Exact dimer ground states of a spin-(½, ½, 1, 1, 3/2) chain with two dimers and a lone spin per cell

Each cell n ∈ ℤ has spins aₙ, bₙ, cₙ, dₙ and fₙ of lengths ½, ½, 1, 1 and 3/2 (ħ = 1), in that order. With Tₙ = aₙ + bₙ and Uₙ = cₙ + dₙ,

H = D + λV, D = Σₙ [0.5 Tₙ² + 0.5 Uₙ²], V = Σₙ [fₙ·Tₙ₊₁ + dₙ·Tₙ + fₙ·Uₙ].

Singlets on these dimers have energy 0. Bracket the range −λ₋ ≤ λ ≤ λ₊ in which no state is lower.

Bounds are rounded outwards (lower ones down, upper ones up), but values after ≈ are rounded to the nearest. Percentages come from the printed bounds.

If C is a spin, or a sum of spins, outside a dimer of total spin T, and has length at most ℓ, then −r T²/2 ≤ C·T ≤ ℓ T²/2, with r = 1 for ℓ = ½ and ℓ + 1 otherwise, the triplet being the worst case. H ≥ 0 as long as each dimer's term in D pays for its terms in λV.

For λ > 0, the terms of V, grouped by dimer, obey (fₙ₋₁ + dₙ)·Tₙ ≥ −(7/2) Tₙ²/2 and fₙ·Uₙ ≥ −(5/2) Uₙ²/2, so λ₊ ≥ 2/7. H is also the sum of the translates of

0.5 T₂² + 0.5 U₂² + λ[f₁·T₂ + d₂·T₂ + f₂·U₂],

which on f₁…f₂ first turns negative at |λ| = 0.3500 for total spin 0, 0.3363 for 1, 0.3412 for 2 and 0.6075 for 3 (and no sooner for any other), so λ₊ ≥ 0.336.

Any state with ⟨λV⟩ < 0 wins once |λ| > ⟨D⟩/|⟨V⟩|. Trial states that gained little or nothing are left out. As a product state that repeats every cell, couple c₁ with d₁ to a singlet, so that ⟨c₁·d₁⟩ = −2; couple f₁ with a₂ + b₂ (spin 1) to total spin ½, pointing up, so that, for example, ⟨f₁·a₂⟩ = −5/4, ⟨fᶻ₁⟩ = 5/6 and ⟨aᶻ₂⟩ = −1/6. Per cell this has ⟨D⟩ = 1 and ⟨V⟩ = −5/2, so λ₊ ≤ 2/5. The best state of a finite run, with singlets and unpolarized lone spins elsewhere, gives λ₊ ≤ 0.3511 on f₁…d₂ (total spin ½) and 0.3363 on f₁…f₂ (1). Sharing each term among its copies in a cluster, equally or optimally, gives these lower bounds on λ₊:

best cluster tried of each length | equal shares | optimized | short of 0.3363 by | time
f₁…f₂ | 0.3362 | 0.3362 | 0.030% | 0.05 s

So 0.3362 ≤ λ₊ ≤ 0.3363. The lower bound comes from the row f₁…f₂, and the upper from the finite run f₁…f₂, by separate certificates that are not printed.

For λ < 0, the terms of −V, grouped by dimer, obey −(fₙ₋₁ + dₙ)·Tₙ ≥ −(5/2) Tₙ²/2 and −fₙ·Uₙ ≥ −(3/2) Uₙ²/2, so λ₋ ≥ 2/5. H is also the sum of the translates of

0.5 T₂² + 0.5 U₂² + λ[f₁·T₂ + d₂·T₂ + f₂·U₂],

which on f₁…f₂ first turns negative at |λ| = 0.5262 for total spin 1, 0.5023 for 2, 0.4832 for 3 and 0.4743 for 4 (and no sooner for any other), so λ₋ ≥ 0.474.

As a product state that repeats every cell, couple b₁ + d₁ (spin 3/2) with c₁ to total spin ½, pointing up, so that ⟨b₁·c₁⟩ = −5/6, ⟨c₁·d₁⟩ = −5/3, ⟨bᶻ₁⟩ = 5/18, ⟨dᶻ₁⟩ = 5/9 and ⟨cᶻ₁⟩ = −1/3; point a₁, f₁ up. Per cell this has ⟨D⟩ = 11/9 and ⟨V⟩ = 41/18, so λ₋ ≤ 22/41 ≈ 0.5366. Finite runs give λ₋ ≤ 0.5206 on f₁…d₂ (total spin 5/2) and 0.4743 on f₁…f₂ (4). Clusters give these lower bounds on λ₋:

best cluster tried of each length | equal shares | optimized | short of 0.4743 by | time
f₁…f₂ | 0.4742 | 0.4742 | 0.021% | 0.04 s

So 0.4742 ≤ λ₋ ≤ 0.4743. The lower bound comes from the row f₁…f₂, and the upper from the finite run f₁…f₂, by separate certificates that are not printed.